Onsager's bound for 18 ions in an anisotropic harmonic trap

18 classical point ions move in three dimensions: 15 of kind A (charge q = 1) and 3 of kind B (charge q = 2). A pair at distance r has the energy qq′/r, and the trap gives each particle q(x² + 2y² + 16z²)/2. Enclose the lowest energy E₀.

Bounds are rounded outwards (lower ones down, upper ones up), and the balanced spring constants down. Gaps come from the printed bounds.

Onsager's idea is to smear each charge over a ball of radius a. By Newton's theorem that can only lower the repulsions, and it adds the self-energy 3q²/(5a). The result is a charged fluid, whose energy is convex in its density, so it can't lie below the fluid's equilibrium.

The fluid. A uniform ellipsoid with charge Q = 21 cancels the trap if its semi-axes have the product 3Q/19 = 63/19 and its depolarizing factors are 1/19, 2/19 and 16/19. The semi-axes X, Y, Z = 3.9471, 2.4388, 0.3445 balance spring constants of 0.9999, 1.9998, 15.9977, just below the true ones, which keeps the bound valid. Its energy is 0.9Q² R_F(X², Y², Z²) = 396.9 × 0.466215 ≈ 185.04, with Carlson's elliptic integral.

Smearing also raises a particle's trap energy by (19/10)qa². The two costs are least at a³ = (3/19)q, when the ball has the fluid's density, and then total 0.9q²/a. The table uses the unrounded a.
kind | a | cost each | cost in all
A | 0.5405 | 1.66515 | 24.98
B | 0.681 | 5.28652 | 15.86
Subtracting 40.84 gives E₀ ≥ 144.20.

The best of 300 numerical descents gives 144.20 ≤ E₀ ≤ 148.09. Smearing adds 1.433 to each of its second moments Σqx², which the table compares with the fluid's.
axis | fluid's edge | farthest particle | fluid's moment | crystal's | smeared crystal's
x | 3.95 | 3.00 | 65.43 | 58.26 | 59.69
y | 2.44 | 1.68 | 24.98 | 20.23 | 21.66
z | 0.34 | 0.00 | 0.4985 | 0 | 1.433

Overlapping balls account for under 0.1% of the gap (uncertified, from unrounded values): 6 AA pairs within 1.08, the closest at 1.01 (under 0.1%) and 2 AB pairs within 1.22, the closest at 1.19 (under 0.1%). The rest is the smeared crystal's energy above the fluid's. Relative to the correlation energy, 36.95, by which the crystal undercuts the 185.04 of the fluid, the gap is 11%. Other shapes, each at its best size, do no better:
smearing | lower bound | gap
hollow spheres | 142.16 | 16%
Gaussian clouds | 142.81 | 14%
balls of one radius, 0.588 | 143.69 | 12%

By the virial theorem the trap holds a third of E₀, so in any ground state its energy is between 48.06 and 49.37.